A separable force with a repulsive part

(a) An s wave u(r), with u(0) = 0, has the energy ∫u′² − g(∫Au)² + h(∫Bu)², where A = e^(−r/2), B = e^(−4r), g = 8 and h = 100. Enclose its lowest energy E₀.
(b) As in (a), with h = 200.

Bounds are rounded outwards (lower ones down, upper ones up), and the test's values are rounded towards 1. Gaps and percentages come from the rounded numbers as printed.

(a) Dropping both positive terms, E₀ ≥ −g∫A² = −8(1) = −8. To keep the kinetic energy, let [·, ·] be the form of the inverse of κ² − d²/dr², so that [e^(−ar), e^(−br)] = 1/((a + b)(a + κ)(b + κ)). By Cauchy–Schwarz, E₀ ≥ −κ² exactly when g([A, A] − [A, B]²/(1/h + [B, B])) ≤ 1.

Without the repulsion, κ = 5/2 passes, as g[A, A] = 8(1/9) = 8/9 ≤ 1. So E₀ ≥ −25/4.

At κ = 7/3, [A, A] = 36/289, [A, B] = 4/323 and [B, B] = 9/2888. The test gives 8(36/289 − (4/323)²/(947/72200)) ≤ 0.904, so E₀ ≥ −49/9.

At κ = 13/6, [A, A] = 9/64, [A, B] = 1/74 and [B, B] = 9/2738. The test gives 8(9/64 − (1/74)²/(1819/136900)) ≥ 1.015, so E₀ < −169/36.

So −5.45 ≤ E₀ ≤ −4.69, a gap of 16% of the binding energy. Numerically (uncertified) E₀ ≈ −4.785. On the same scale the lower bounds −8.00, −6.25 and −5.45 miss it by 67%, 31% and 14%, and the upper by 2.0%.

(b) Dropping both positive terms, E₀ ≥ −g∫A² = −8(1) = −8.

Without the repulsion, κ = 5/2 passes, as g[A, A] = 8(1/9) = 8/9 ≤ 1. So E₀ ≥ −25/4.

At κ = 9/4, [A, A] = 16/121, [A, B] = 32/2475 and [B, B] = 2/625. The test gives 8(16/121 − (32/2475)²/(41/5000)) ≤ 0.9, so E₀ ≥ −81/16.

At κ = 2, [A, A] = 4/25, [A, B] = 2/135 and [B, B] = 1/288. The test gives 8(4/25 − (2/135)²/(61/7200)) ≥ 1.072, so E₀ < −4.

So −5.07 ≤ E₀ ≤ −4.00, a gap of 24% of the binding energy. Numerically (uncertified) E₀ ≈ −4.384. On the same scale the lower bounds −8.00, −6.25 and −5.07 miss it by 82%, 43% and 16%, and the upper by 8.8%.